Lowest level of a polyomino of 15 squares with repulsive walls

· · A · · ·
· B C D · ·
· E F G H I
J K L M N ·
· · · · O ·

In the union of these 15 unit squares, a particle has the energy ∫|∇ψ|² + ∮αψ², so that ∂ψ/∂n + αψ = 0 on the boundary. Here α = 0.5 on every wall. Bound the lowest eigenvalue λ, in the continuum. How does λ respond to a change of one wall?

Bounds are rounded outwards (lower ones down, upper ones up). Gaps come from the printed bounds.

A constant ψ gives λ ≤ (0.5×22)/15 = 11/15. Along a straight run of squares, the energy per unit probability is at least the lowest level of an interval with the same length and end coefficients.

direction | runs | length | α at the ends | level ≥
along x | A, O | 1 | 0.5, 0.5 | 0.9219
along x | BCD | 3 | 0.5, 0.5 | 0.2644
along x | EFGHI, JKLMN | 5 | 0.5, 0.5 | 0.1386
along y | ACFL | 4 | 0.5, 0.5 | 0.1850
along y | BEK, DGM, HNO | 3 | 0.5, 0.5 | 0.2644
along y | I, J | 1 | 0.5, 0.5 | 0.9219

No square's two runs are cheaper than F's, so slicing gives λ ≥ 0.3236.

From above, try a piecewise bilinear ψ with these corner values:

 ·  ·  7  7  ·  ·  ·
 · 10 13 13 10  ·  ·
 · 13 18 19 14  9  5
 6 12 18 19 16 10  5
 6 10 13 14 11  9  ·
 ·  ·  ·  ·  5  6  ·

Summed over A to O, ∫|∇ψ|² = (216 + 196 + 184 + 250 + 184 + 6 + 106 + 196 + 124 + 160 + 204 + 156 + 204 + 166 + 132)/6 = 414 and ∫ψ² = (3708 + 6658 + 9022 + 7180 + 8464 + 12324 + 10456 + 5500 + 1954 + 2680 + 6420 + 9294 + 8202 + 4840 + 2226)/36 = 2748. The integral of ψ² is 2126 where α = 0.5. So λ ≤ 1477/2748 ≤ 0.5375.

Hersch's method gives each shared edge its own number p, and adds p∫ψ² over that edge to the energy on one side and −p∫ψ² on the other, which changes nothing in total. Each square then separates into intervals with these Robin coefficients at their ends (α at walls), and λ is at least the lowest square's level. The table gives each interval's two coefficients and its ground state, with rounded constants and coordinates measured within the square, and adds up the exact levels, each rounded down.

square | x ends: ground state | y ends: ground state | level ≥
A | (0.5, 0.5): cos(0.960x − 0.48) | (−0.598, 0.5): cosh(0.640(1−y) + 1.0) | 0.9219 − 0.4101 = 0.5118
B | (0.5, −0.137): cos(0.512x − 0.77) | (−0.147, 0.5): cos(0.500y + 0.29) | 0.2622 + 0.2496 = 0.5118
C | (0.137, 0.078): cos(0.459x − 0.29) | (−0.157, 0.598): cos(0.549y + 0.28) | 0.2103 + 0.3018 = 0.5121
D | (−0.078, 0.5): cos(0.579x + 0.13) | (−0.203, 0.5): cos(0.422y + 0.45) | 0.3348 + 0.1776 = 0.5124
E | (0.5, −0.17): cos(0.469x − 0.82) | (0.152, 0.147): cos(0.540y − 0.27) | 0.2203 + 0.2916 = 0.5119
F | (0.17, 0.078): cos(0.491x − 0.33) | (0.121, 0.157): cos(0.521y − 0.23) | 0.2410 + 0.2713 = 0.5123
G | (−0.078, 0.352): cos(0.475x + 0.16) | (0.093, 0.203): cos(0.535y − 0.17) | 0.2256 + 0.2860 = 0.5116
H | (−0.352, 0.598): sin(0.181(1−x) + 0.29) | (0.046, 0.5): cos(0.692y − 0.066) | 0.0328 + 0.4789 = 0.5117
I | (−0.598, 0.5): cosh(0.640(1−x) + 1.0) | (0.5, 0.5): cos(0.960y − 0.48) | −0.4101 + 0.9219 = 0.5118
J | (0.5, −0.598): cosh(0.640x + 1.0) | (0.5, 0.5): cos(0.960y − 0.48) | −0.4101 + 0.9219 = 0.5118
K | (0.598, −0.182): cos(0.519x − 0.86) | (0.5, −0.152): cos(0.493y − 0.79) | 0.2691 + 0.2433 = 0.5124
L | (0.182, 0.056): cos(0.479x − 0.36) | (0.5, −0.121): cos(0.531y − 0.76) | 0.2296 + 0.2821 = 0.5117
M | (−0.056, 0.282): cos(0.442x + 0.13) | (0.5, −0.093): cos(0.563y − 0.73) | 0.1953 + 0.3166 = 0.5119
N | (−0.282, 0.5): sin(0.268(1−x) + 0.49) | (0.598, −0.046): cos(0.664y − 0.73) | 0.0717 + 0.4408 = 0.5125
O | (0.5, 0.5): cos(0.960x − 0.48) | (0.5, −0.598): cosh(0.640y + 1.0) | 0.9219 − 0.4101 = 0.5118

Hence λ ≥ 0.5116, set by G. Subdividing tightens this. Each row below uses the optimal p on its grid for the lower bound, and Rayleigh–Ritz with piecewise biquadratic functions for the upper one. Graded parts grow as 1:3:5:… from both ends.

parts per side | numbers p | functions | lower | upper | gap/upper | time
1 | 19 | 83 | 0.5120 | 0.5155 | 0.68% | 10 ms
2 equal | 98 | 285 | 0.5134 | 0.5150 | 0.31% | 20 ms
4 graded | 436 | 1049 | 0.51429 | 0.51474 | 0.087% | 50 ms
8 graded | 1832 | 4017 | 0.51457 | 0.51470 | 0.025% | 0.2 s
16 graded | 7504 | 15713 | 0.514656 | 0.514687 | 0.0060% | 0.9 s

With a single wall changed, the same two methods give these enclosures of λ, for seven of the 16 walls.

wall | α | lower | upper
bottom of O | 0.5 → 0 | 0.5052 | 0.5054
right of A | 0.5 → 0 | 0.4932 | 0.4934
top of B | 0.5 → 0 | 0.4834 | 0.4836
top of A | 0.5 → 0 | 0.4995 | 0.4996
right of I | 0.5 → 0 | 0.5054 | 0.5056
right of D | 0.5 → 0 | 0.4798 | 0.4800
right of NO | 0.5 → 0 | 0.4713 | 0.4715